Ising chain, with J₁, J₃, K and h

An infinite chain has spins σ = ±1. The energy is the sum over i of w = J₁σᵢ₋₁σᵢ + J₃σᵢ₋₃σᵢ + Kσᵢ₋₄σᵢ₋₃σᵢ₋₁σᵢ − hσᵢ. Bound the least energy per site, E₀, over all sequences, for (J₁, J₃, K, h) = (4, 1, 2, 3) and (−3, 1, 3, 5).

A sequence is a walk v → v′ on 16 states, the last four symbols, and w(x) is the cost of appending x. For any function u, u(v′) − u(v) telescopes, so E₀ ≥ min [w + u(v′) − u(v)] over all steps. Any cycle's mean cost is an upper bound, and the best u reaches the minimum mean cycle.

For (4, 1, 2, 3), no step is cheaper than appending + to −−+−, so E₀ ≥ −4 − 1 − 2 − 3 = −10. Howard's policy iteration chooses one step p from each state, at first the cheapest. It keeps the best cycle, reroutes the states that miss it, and solves u(v) = w − (cycle mean) + u(v′) along p. The next round takes the steps of least w + u(v′). The table gives each round's p, after rerouting, and its u.

v | w(+) | w(−) | p₁ | u₁ | p₂ | u₂
++++ | 4 | −4 | − | 0 | − | 0
+++− | −8 | 8 | + | 4/7 | + | 4/7
++−+ | 4 | −4 | − | 36/7 | − | 36/7
++−− | −8 | 8 | + | 20/7 | + | 18/7
+−++ | −2 | 2 | + | 34/7 | + | 34/7
+−+− | −6 | 6 | + | 40/7 | + | 40/7
+−−+ | −2 | 2 | + | 52/7 | − | 50/7
+−−− | −6 | 6 | + | 4/7 | + | 4/7
−+++ | 0 | 0 | + | 24/7 | + | 24/7
−++− | −4 | 4 | + | 32/7 | + | 32/7
−+−+ | 0 | 0 | + | 58/7 | + | 58/7
−+−− | −4 | 4 | + | 48/7 | + | 46/7
−−++ | 2 | −2 | − | 6 | − | 6
−−+− | −10 | 10 | + | 12/7 | + | 12/7
−−−+ | 2 | −2 | − | 22/7 | − | 22/7
−−−− | −10 | 10 | + | −24/7 | + | −24/7

Gaps are relative to the full range of the energy per site, from the minimum to the maximum mean cycle, 94/7.
Round 1: repeating (−+−++++) gives E₀ ≤ −24/7. The worst step, +−−+ → −−+−, gives E₀ ≥ 2 + 12/7 − 52/7 = −26/7, a gap of 2.1%.
Round 2: repeating (−+−++++) gives E₀ ≤ −24/7. Take u = u₂. Then no excess Δ = w + u(v′) − u(v) + 24/7 is negative:

v | u | Δ(+) | Δ(−)
++++ | 0 | 52/7 | 0
+++− | 4/7 | 0 | 94/7
++−+ | 36/7 | 50/7 | 0
++−− | 18/7 | 0 | 66/7
+−++ | 34/7 | 0 | 36/7
+−+− | 40/7 | 0 | 72/7
+−−+ | 50/7 | 2/7 | 0
+−−− | 4/7 | 0 | 38/7
−+++ | 24/7 | 0 | 4/7
−++− | 32/7 | 0 | 38/7
−+−+ | 58/7 | 0 | 6/7
−+−− | 46/7 | 0 | 10/7
−−++ | 6 | 20/7 | 0
−−+− | 12/7 | 0 | 128/7
−−−+ | 22/7 | 58/7 | 0
−−−− | −24/7 | 0 | 94/7

Δ vanishes along +−+− → −+−+ → +−++ → −+++ → ++++ → +++− → ++−+ → +−+−, which repeats (++++−+−), so E₀ = (−J₁ − J₃ − 5K − 3h)/7 = −24/7. No other cycle ties. A cheapest fault, …(++++−+−) +++−+− (++++−+−)…, pays 4/7 on −+++ → +++−. Now vary h ≥ 0 alone. As E₀ is concave, certificates at the crossings and limits (not shown) prove the whole table.

a ground state | E₀ | range
(+−) | −3 | 0 ≤ h ≤ 2
(++++−+−) | (−15 − 3h)/7 | 2 ≤ h ≤ 34/3
(++++−) | (−1 − 3h)/5 | 34/3 ≤ h ≤ 18
(+) | 7 − h | h ≥ 18

For (−3, 1, 3, 5), no step is cheaper than appending + to +−++, so E₀ ≥ −3 − 1 − 3 − 5 = −12.

v | w(+) | w(−) | p₁ | u₁ | p₂ | u₂ | p₃ | u₃
++++ | −4 | 4 | + | 0 | − | 0 | − | 0
+++− | −4 | 4 | + | −14 | + | −46/5 | + | −46/5
++−+ | −4 | 4 | + | −14 | + | −52/5 | + | −52/5
++−− | −4 | 4 | + | −16 | + | −56/5 | + | −56/5
+−++ | −12 | 12 | + | −14 | + | −58/5 | + | −58/5
+−+− | 0 | 0 | + | −16 | + | −56/5 | + | −56/5
+−−+ | −12 | 12 | + | −16 | + | −62/5 | + | −62/5
+−−− | 0 | 0 | + | −6 | − | −8/5 | − | −2
−+++ | −10 | 10 | + | −6 | + | −24/5 | + | −24/5
−++− | 2 | −2 | − | −14 | − | −8 | − | −8
−+−+ | −10 | 10 | + | −20 | + | −82/5 | + | −82/5
−+−− | 2 | −2 | − | −4 | + | −26/5 | + | −26/5
−−++ | −6 | 6 | + | −8 | + | −28/5 | + | −28/5
−−+− | −6 | 6 | + | −22 | + | −86/5 | + | −86/5
−−−+ | −6 | 6 | + | −10 | − | −6 | + | −32/5
−−−− | −6 | 6 | + | −12 | + | −34/5 | + | −36/5

Gaps are relative to the full range, 178/15.
Round 1: repeating (+) gives E₀ ≤ −4. A worst step, ++++ → +++−, gives E₀ ≥ 4 − 14 = −10, a gap of 51%.
Round 2: repeating (−++++) gives E₀ ≤ −26/5. The worst step, −−−+ → −−++, gives E₀ ≥ −6 − 28/5 + 6 = −28/5, a gap of 3.4%.
Round 3: repeating (−++++) gives E₀ ≤ −26/5. Take u = u₃. Then no excess Δ = w + u(v′) − u(v) + 26/5 is negative:

v | u | Δ(+) | Δ(−)
++++ | 0 | 6/5 | 0
+++− | −46/5 | 0 | 36/5
++−+ | −52/5 | 0 | 42/5
++−− | −56/5 | 0 | 92/5
+−++ | −58/5 | 0 | 104/5
+−+− | −56/5 | 0 | 56/5
+−−+ | −62/5 | 0 | 62/5
+−−− | −2 | 4/5 | 0
−+++ | −24/5 | 0 | 54/5
−++− | −8 | 24/5 | 0
−+−+ | −82/5 | 0 | 102/5
−+−− | −26/5 | 0 | 32/5
−−++ | −28/5 | 0 | 44/5
−−+− | −86/5 | 0 | 116/5
−−−+ | −32/5 | 0 | 2/5
−−−− | −36/5 | 0 | 56/5

Δ vanishes along +++− → ++−+ → +−++ → −+++ → ++++ → +++−, which repeats (++++−), so E₀ = (J₁ + J₃ − 3K − 3h)/5 = −26/5. No other cycle ties. A cheapest fault, …(++++−) +++++− (++++−)…, pays 6/5 on ++++ → ++++. Now vary J₃ alone.

a ground state | E₀ | range
(+) | J₃ − 5 | J₃ ≤ −1/2
(++++−) | (J₃ − 27)/5 | −1/2 ≤ J₃ ≤ 13/4
(++++−−) | (−11 − J₃)/3 | 13/4 ≤ J₃ ≤ 31/4
(++++−−−) | (−5 − 5J₃)/7 | 31/4 ≤ J₃ ≤ 19/2
(+++−−−) | 2 − J₃ | J₃ ≥ 19/2